The ground-state spin of Ni₈ as a triple cubane

All 8 sites are Ni²⁺ (s = 1). H = Σ J Sᵢ·Sⱼ over 16 bonds (model values, cm⁻¹):
J = 8 on 1–4, 2–4, 3–4, 3–5, 3–6, 4–5, 4–6, 5–6, 6–7, 6–8
J = −4 on 1–2, 1–3, 2–3, 5–7, 5–8, 7–8
Without diagonalizing, which total spin from 0 to 8 has the least energy E(S)? M is the total Sᶻ.

Bounds are rounded outwards (lower ones down, upper ones up). Differences and the percentage come from the printed bounds.

Lieb–Mattis fails on the loop 3–4–5–3, with its 3 antiferromagnetic bonds. A best collinear state turns 4, 6 down and frustrates 3–5, 4–6, for an energy −104 + 2×16 = −72 and |M| = 4. Others tie with it at |M| = 0.

S(A) sums the spins on the sites A, and a ⊗ b → c gives the sizes of two spins and of their sum. In a coupled state Sᵢ acts as gᵢS(A) (projection theorem), with g = 1 at first. Joining A to B adds the energy K times the product S(A)·S(B), where K = Σ J gᵢgⱼ over the bonds between them:
  Align S(1,2,3) to 3: g = 1/3, inner bonds −3×4×1 = −12.
  Align S(5,7,8) to 3: g = 1/3, inner bonds −3×4×1 = −12.
  S(5,7,8) with S₆, 3 ⊗ 1 → 2: product (6 − 12 − 2)/2 = −4, K = 3×8×(1/3) = 8, energy −32; g scales by (12 − 4)/6 = 4/3 and −1/3.
  S₄ with S(5,6,7,8), 1 ⊗ 2 → 3: product (12 − 2 − 6)/2 = 2, K = 8×(4/9) + 8×(−1/3) = 8/9, energy 16/9; g scales by (2 + 2)/12 = 1/3 and 2/3.
  S(1,2,3) with S(4…8), 3 ⊗ 3 → 0: product (0 − 12 − 12)/2 = −12, K = 3×8×(1/3)×(1/3) + 8×(8/27)×(1/3) + 8×(−2/9)×(1/3) = 232/81, energy −928/27.
So min E ≤ −2×12 − 32 + 16/9 − 928/27 = −2392/27, with S = 0. A matrix-product state certifies E(0) ≤ −90.308. Any sector with a lower bound above that is out.

Split H − 24M into solvable pieces, whose minima add up to a lower bound. M′ is a piece's own M:
  −4 S₁·S₂ is least at 1 ⊗ 1 → 2: 4×(−1) = −4; likewise S₇·S₈
  −4 S₁·S₃ is least at 1 ⊗ 1 → 2: 4×(−1) = −4; likewise S₂·S₃, S₅·S₇ and S₅·S₈
  8 S₄·S(1,2) − 16M′ is least at 1 ⊗ 2 → 1: 8×(−3) − 16×1 = −40; likewise S₆·S(7,8)
  4 S(3,4,5,6)² − 8M′ is least at spin 0: 4×0 − 8×0 = 0
The pieces' fields total 16 on 1, 2, 7, 8; 8 on 3, 5; 16 + 8 = 24 on 4, 6. The field missing on single spins costs at most 4×8×1 + 2×16×1 = 64. Subtract the squares' s(s+1) terms, 32. The sum is −2×4 − 4×4 − 2×40 − 64 − 32 = −200, so at M = S, E(S) ≥ −200 + 24S. That reaches −90.308 at S ≈ 4.57, and excludes S ≥ 5.

A moment bound minimizes ⟨H⟩ requiring only ⟨O†O⟩ ≥ 0 for spin polynomials O of a given degree (at degree 3, scalars and vectors on connected sites), and that S² acts as S(S+1) in the moments used. Optimality adds two facts about a sector's lowest state: ⟨[H, Sᵢ·Sⱼ×Sₖ]⟩ = 0, and ⟨[O, [H, O]]⟩ ≥ 0 for O = Σ c Sᵢ·Sⱼ. Certified bounds on E(S) (costs are for S = 0), with a dash where one wasn't run:
S | multiplets | degree 1 (10 moments, <0.1 s) ≥ | degree 2 (109, <0.1 s) ≥ | + optimality (109, 0.1 s) ≥ | + degree 3 (520, 3 s) ≥ | trial ≤
0 | 91 | −144.001 | −90.456 | −90.414 | −90.309 | −90.308
1 | 232 | −144.001 | −90.510 | −90.411 | −89.969 | −89.958
2 | 280 | −144.001 | −90.385 | −90.269 | – | −89.440
3 | 238 | −144.001 | −90.081 | – | – | –
4 | 154 | −144.001 | −89.092 | – | – | –
The spins not listed are already excluded.

Degree 1 removes none; degree 2 removes S = 3 and 4; optimality removes S = 2; degree 3 removes S = 1. E(0) is enclosed to 0.001 cm⁻¹ (0.0011% of 90.308). So the ground state has S = 0. The lowest level of another spin lies between −90.269 + 90.308 = 0.039 and −89.958 + 90.309 = 0.351 cm⁻¹ higher.

Uncertified, symmetrized ⟨Sᵢ·Sⱼ⟩ at S = 0 in the last relaxation (trial state in brackets), for one bond of each symmetry class: 1.00 (1.00) on 1–2, 0.94 (0.94) on 1–3, −1.37 (−1.37) on 1–4, −1.15 (−1.15) on 3–4, −1.53 (−1.53) on 3–5, 0.93 (0.93) on 3–6, −0.96 (−0.96) on 4–6.